How many s, p and d electrons does Gd⁴⁷⁺ have?

Gd⁴⁷⁺ (chlorine-like gadolinium) has 17 electrons and a fixed nucleus, with H = Σᵢ(−½∇ᵢ² − 64/rᵢ) + W (continuum, nonrelativistic, atomic units), where W sums 1/rᵢⱼ over 136 pairs. Let n count the electrons with orbital angular momentum l. Bound ⟨n⟩ in an exact ground state, of energy E.

Bounds are rounded outwards (lower ones down, upper ones up). The gap and percentages come from the printed numbers.

The Hartree–Fock determinant [Ne] 3s² 3p⁵ ²P° gives E ≤ −8772. So for any number t, a lower bound L on H + tn gives, in the ground state, t⟨n⟩ ≥ L − E ≥ L + 8772. Smearing the 17 electrons to Gaussians of width s lowers their repulsion, and their difference from a screening charge (charges q shaped like exp(−r²/a²)) has a positive Coulomb energy. Dropping that square gives Onsager's inequality W ≥ Σᵢu(rᵢ) − D, with u(r) = maxₛ[Σq erf(r/√(a² + s²))/r − 1/(√(2π)s)] and D = ΣΣqq′/√(π(a² + a′²)). That leaves independent electrons, whose lowest levels we add up. At t = 0, (q, a) = (1.9, 0.024), (6.5, 0.07), (8.4, 0.2) gives D ≤ 1010.02 (the unrounded sum of self-energies near 60.0, 241, 141 and cross terms near 188, 89.4, 291). At a few radii, with one term for each Gaussian and the smeared electron's self-energy last, adding the terms as rounded:

r | best s | u(r) | screened charge 64 − ru
0.01 | 0.016 | 71 + 101 + 47 − 25 = 194 | 62.1
0.02 | 0.018 | 62 + 99 + 47 − 22 = 186 | 60.3
0.05 | 0.028 | 35.9 + 84.7 + 46.0 − 14.2 = 152.4 | 56.4
0.1 | 0.046 | 18.9 + 59.1 + 42.8 − 8.7 = 112.1 | 52.8
0.2 | 0.086 | 9.5 + 32.2 + 33.9 − 4.6 = 71.0 | 49.8
0.5 | 0.23 | 3.79 + 12.96 + 16.46 − 1.73 = 31.48 | 48.3

Lower bounds on the filled levels of −½∇² − 64/r + u are 1s² −1866.72, 2s² −393.03, 2p⁶ −382.24, 3s² −155.73, 3p⁵ −151.47, so E ≥ −7881.75 − 1010.02 ≥ −8892. That gap, 120 or 1.4% of the upper bound's size, gets divided by t, so t can't be small, while a large t distorts the atom.

The term tn shifts every level of one l by t, so t > 0 bounds the count from below and t < 0 from above. Each time the screening is refitted and the levels are refilled. An l that the determinant leaves empty is only lowered. The table has the best t of a round series, and, if that gives information, a smaller and a larger one.

l | t | L | count
s | 100 | −8477 | ≥ 2.9
s | 200 | −8077 | ≥ 3.4
s | 500 | −7377 | ≥ 2.7
s | −30 | −9072 | ≤ 10.0
s | −70 | −9314 | ≤ 7.8
s | −150 | −10073 | ≤ 8.7
p | 100 | −8256 | ≥ 5.1
p | 200 | −7656 | ≥ 5.5
p | 500 | −7318 | ≥ 2.9
p | −150 | −10763 | ≤ 13.3
p | −300 | −12713 | ≤ 13.2
p | −700 | −18679 | ≤ 14.2
d | −100 | −9532 | ≤ 7.6
d | −200 | −10232 | ≤ 7.3
d | −500 | −13975 | ≤ 10.5

With the s levels lowered by 70, (q, a) = (2.1, 0.025), (7.3, 0.077), (7.2, 0.24) gives D ≤ 952.33 and, per electron, the lower bounds 1s² −1941.79, 2s² −466.90, 2p⁶ −386.34, 3s² −228.01, 3p⁵ −153.91, so H + tn ≥ −8360.99 − 952.33 ≥ −9314. The filling is that of t = 0. Hence the s count is ≤ (−9314 + 8772)/(−70) ≤ 7.8.

With the p levels raised by 200, (q, a) = (1.9, 0.024), (7.3, 0.076), (7.8, 0.19) gives D ≤ 1065.15 and, per electron, the lower bounds 1s² −1863.40, 2s² −388.96, 2p⁶ −178.08, 3s² −153.84, 3d⁵ −141.91, so H + tn ≥ −6590.43 − 1065.15 ≥ −7656. Compared with t = 0, the filling has 5 more in 3d, with 5 fewer in 3p. Hence the p count is ≥ (−7656 + 8772)/200 ≥ 5.5.

With the d levels lowered by 200, (q, a) = (1.9, 0.025), (7.2, 0.078), (7.8, 0.18) gives D ≤ 1061.10 and, per electron, the lower bounds 1s² −1865.67, 2s² −388.91, 2p⁶ −378.22, 3d⁷ −341.71, so H + tn ≥ −9170.45 − 1061.10 ≥ −10232. Compared with t = 0, the filling has 7 more in 3d, with 2 fewer in 3s and 5 fewer in 3p. Hence the d count is ≤ (−10232 + 8772)/(−200) ≤ 7.3.

Taking the best rows, and that each count lies between 0 and 17:

l | determinant | certified
s | 2 + 2 + 2 | 3.4 to 7.8
p | 6 + 5 | 5.5 to 13.2
d | 0 | 0.0 to 7.3

The lower bounds account for 8.9 of the 17 electrons, or 52%. The table shows a positive mean count for s and p, and leaves that open for d.